A Delsarte–Yudin test of an eigenspace embedding of the McLaughlin graph as a ground state of 1/r³ on S²¹

N = 275 classical particles lie on the unit sphere in ℝ²², and r is the chord between two. The energy E sums 1/r³ over all 37675 pairs, and E₀ is its minimum. The candidate is the vertices of the McLaughlin graph, which is distance-regular with intersection array {112, 81; 1, 56}, projected on the eigenspace −28 of its adjacency matrix and normalized.

Bounds are rounded outwards (lower ones down, upper ones up).

A vertex has 112, 162 others at graph distances 1, 2. The eigenvalue equation for the inner products t_i at distance i reads 112t₁ = −28, 1 + 30t₁ + 81t₂ = −28t₁, so they are −1/4, 1/6. Their squares sum to 25/2 over all vertices, which confirms the dimension 275/(25/2) = 22.

With t = x·y = 1 − r²/2, a pair has f(t) = 1/(2 − 2t)^(3/2). The zonal polynomials of S²¹ are P₁ = t, P₂ = (22t² − 1)/21, P₃ = (8t³ − t)/7, P₄ = (208t⁴ − 48t² + 1)/161, P₅ = (728t⁵ − 260t³ + 15t)/483, … Decimals are calculated from unrounded values, and then rounded.
t | partners n | f | P₂ | P₃ | P₄ | P₅
−1/4 | 112 | 0.25298221 | 1/56 | 1/56 | −19/2576 | −17/20608
1/6 | 162 | 0.464758 | −1/54 | −1/54 | −2/1863 | 193/67068
So E/N = ½ Σ n f = 51.812402. The candidate's structure factors S_k = 1 + Σ n P_k are S₁ = 0, S₂ = 0, S₃ = 0, S₄ = 0, S₅ = 2275/1656, so it's a 4-design. Any configuration's S_k are sums of squares, and for h = Σ c_k P_k,
2E/N = 275c₀ − h(1) + Σ n (f − h) + Σ_(k≥1) c_k S_k.
A bound needs h ≤ f and c₁, c₂, … ≥ 0.

Equality needs h to touch f at each of the candidate's values of t, tangentially. That takes degree 3, which the design's strength covers. The divided differences of f at −1/4, −1/4, 1/6, 1/6 are
order 0: 0.25298221, 0.25298221, 0.464758, 0.464758
order 1: 0.30357866, 0.50826189, 0.8365644
order 2: 0.49123977, 0.78792602
order 3: 0.71204701
Newton's products expand as
t + 1/4 = 1/4 + P₁
(t + 1/4)² = 19/176 + (1/2) P₁ + (21/22) P₂
(t + 1/4)²(t − 1/6) = 5/1056 + (5/48) P₁ + (7/22) P₂ + (7/8) P₃
So h = 0.38527988 + 0.6233701 P₁ + 0.6954711 P₂ + 0.62304113 P₃. The slack f − h = (t + 1/4)²(t − 1/6)² f⁽⁴⁾(ξ)/24 is nonnegative, like every derivative of f.

Hence E₀/N ≥ (275c₀ − h(1))/2 ≈ (275 × 0.38527988 − 2.3271622)/2. Both slack sums vanish exactly on the candidate, so it is a ground state, and 51.81240 ≤ E₀/N ≤ 51.81241. Newton's products have no negative coefficient on P₁, P₂, …, so the proof works for every f with nonnegative derivatives: the candidate is universally optimal in Cohn and Kumar's sense.

Lower degrees give 48.1 (degree 1, contacts at −0.004) and 49.9 (degree 2, contacts at −1, 0.038).